Barta bounds for the 5dδ level of BBe⁸⁺ at R = 1.2

An electron in ℝ³ has H = −½Δ − 5/r_A − 4/r_B in atomic units, with A and B fixed 1.2 apart. With ξ = (r_A+r_B)/1.2 and η = (r_B−r_A)/1.2, 5dδ is ρ²e^(2iφ)f(ξ)g(η), in cylindrical ρ and φ, where f has 2 nodes and g has no node. We enclose its energy E without any integral.

Bounds are rounded outwards (lower ones down, upper ones up). Gaps come from the printed bounds.

For E = −(25/18)p², 2r_Ar_B(H−E) acts on fg as the sum of
X = −(ξ²−1)∂² − 6ξ∂ + p²(ξ²−1) − 10.8ξ and Y = −(1−η²)∂² + 6η∂ + p²(1−η²) − 1.2η.
X's third eigenvalue α and Y's lowest β grow with p and cancel at 5dδ, so α + β ≥ 0 at some p proves E ≥ −(25/18)p². Barta's inequality, applied between the nodes, keeps them within the ranges of Xf/f and Yg/g for trial functions with the right numbers of nodes. These ratios have poles unless Xf and Yg vanish at the nodes.

From below, take p = 1.0195, t = (ξ−1)/(ξ+1) in [0,1), and f = (ξ+1)^(2.2968) e^(−1.0195ξ)h(t). Then Xf/f has the term (2.039×5.2968 − 10.8)ξ ≥ 0.0001752, and the rest is −11.5736 − 9.8689t − [t(1−t)²h″ + (3 − 1.4844t − 5.5936t²)h′]/h. Put h = (t−0.45483)(t−0.68224)exp(∫v dt) with v = ℓ + (t−0.45483)(t−0.68224)(0.0016), where ℓ ≈ 0.0835 − 0.0114t has the least degree that makes Xf vanish at 0.45483 and 0.68224. That makes the rest
−0.8324 − 0.0204t + 0.0190t² − 0.0019t³ + 0.0025t⁴ − 0.0005t⁵ + (5×10⁻⁵)t⁶ − (3×10⁻⁶)t⁷,
whose turning and end values are −0.8324 at t = 0, −0.8379 at 0.54 and −0.8336 at 1. Adding the ξ term's 0.0001752, α ≥ −0.838.
Put g = exp(∫v dη) with v = 0.2075 + 0.1485η. Then Yg/g = 1.0394 − 1.2η − 1.0394η² − (1−η²)(0.1916 + 0.0616η + 0.0221η²) + 6η(0.2075 + 0.1485η)
= 0.8478 − 0.0166η + 0.0211η² + 0.0616η³ + 0.0221η⁴,
whose turning and end values are 0.8460 at η = −1, 0.8551 at −0.53, 0.8459 at 0.20 and 0.9360 at 1. So β ≥ 0.845, α + β ≥ 0.007, and E ≥ −(25/18)(1.0195)² ≥ −1.4436. Here and below, coefficients are shown rounded, but each step and value uses the exact ones.

From above, take p = 1.015, and f = (ξ+1)^(2.32) e^(−1.015ξ)h(t). Then Xf/f has the term (2.03×5.32 − 10.8)ξ ≤ −0.0004, and the rest is −11.6696 − 10.0224t − [t(1−t)²h″ + (3 − 1.42t − 5.64t²)h′]/h. Put h = (t−0.458)(t−0.684)exp(∫v dt) with v ≈ 0.1885 − 0.2162t, which makes Xf vanish at 0.458 and 0.684. That makes the rest
−1.2990 + 1.6027t − 1.5138t² − 0.3838t³ + 0.1751t⁴ − 0.0468t⁵,
whose turning and end values are −1.2990 at t = 0, −0.9125 at 0.47 and −1.4656 at 1. Adding the ξ term's −0.0004, α ≤ −0.912.
Put g = exp(∫v dη) with v = 0.21 + 0.13η. Then Yg/g = 1.0302 − 1.2η − 1.0302η² − (1−η²)(0.1741 + 0.0546η + 0.0169η²) + 6η(0.21 + 0.13η)
= 0.8561 + 0.0054η − 0.0930η² + 0.0546η³ + 0.0169η⁴,
whose turning and end values are 0.7200 at η = −1, 0.8562 at 0.03, 0.8357 at 0.82 and 0.8400 at 1. So β ≤ 0.857, α + β ≤ −0.055, and E ≤ −(25/18)(1.015)² ≤ −1.430.

At p = 1.0195, α's floor −0.838 becomes −2.18 with the node 0.45483 at 0.44483, −5.90 with the node 0.45483 at 0.46483, −13.07 with the node 0.68224 at 0.67224, −3.71 with the node 0.68224 at 0.69224 and −0.838 without the coefficient 0.0016. At p = 1.0195, β's floor 0.845 becomes −0.31 without the coefficient 0.2075 and −0.05 without the coefficient 0.1485. Without (ξ+1)^(2.2968), Xf/f would fall like −4.683ξ and give no bound.

Tuning p, the nodes and the polynomials in the two exponents, of the listed degrees in t and η, gives these bounds on E. It starts from a fit to the finite-difference results below. The slack is how far the floors lie under α and β at the true p.
degrees | lower | upper | gap/(−E) | slack under α, β | time
2, 0 | −1.60 | −1.40 | 14% | 0.0003, 2 | 80 ms
2, 1 | −1.504 | −1.433 | 4.9% | 0.0003, 0.9 | 90 ms
3, 2 | −1.44293 | −1.44192 | 0.070% | 3×10⁻⁶, 0.006 | 80 ms
3, 3 | −1.44253 | −1.44238 | 0.010% | 3×10⁻⁶, 0.0005 | 80 ms
4, 4 | −1.4424982 | −1.4424894 | 0.00061% | <10⁻⁶, 7×10⁻⁵ | 0.1 s
5, 6 | −1.44249369 | −1.44249360 | 6.2×10⁻⁶% | <10⁻⁶, <10⁻⁶ | 0.1 s

Finite differences, uncertified, give E ≈ −1.44249 and α = −β ≈ −0.8517, with f vanishing at t ≈ 0.455 and 0.682. At degree 2, the best Yg/g touches its floor at −1.00 (weight 0.12) and 0.21 (weight 0.88), the weights being the Lagrange multipliers of the search for the highest floor. As a distribution these have ⟨η⟩ = 0.06 and ⟨η²⟩ = 0.16, against the true 0.06 and 0.15.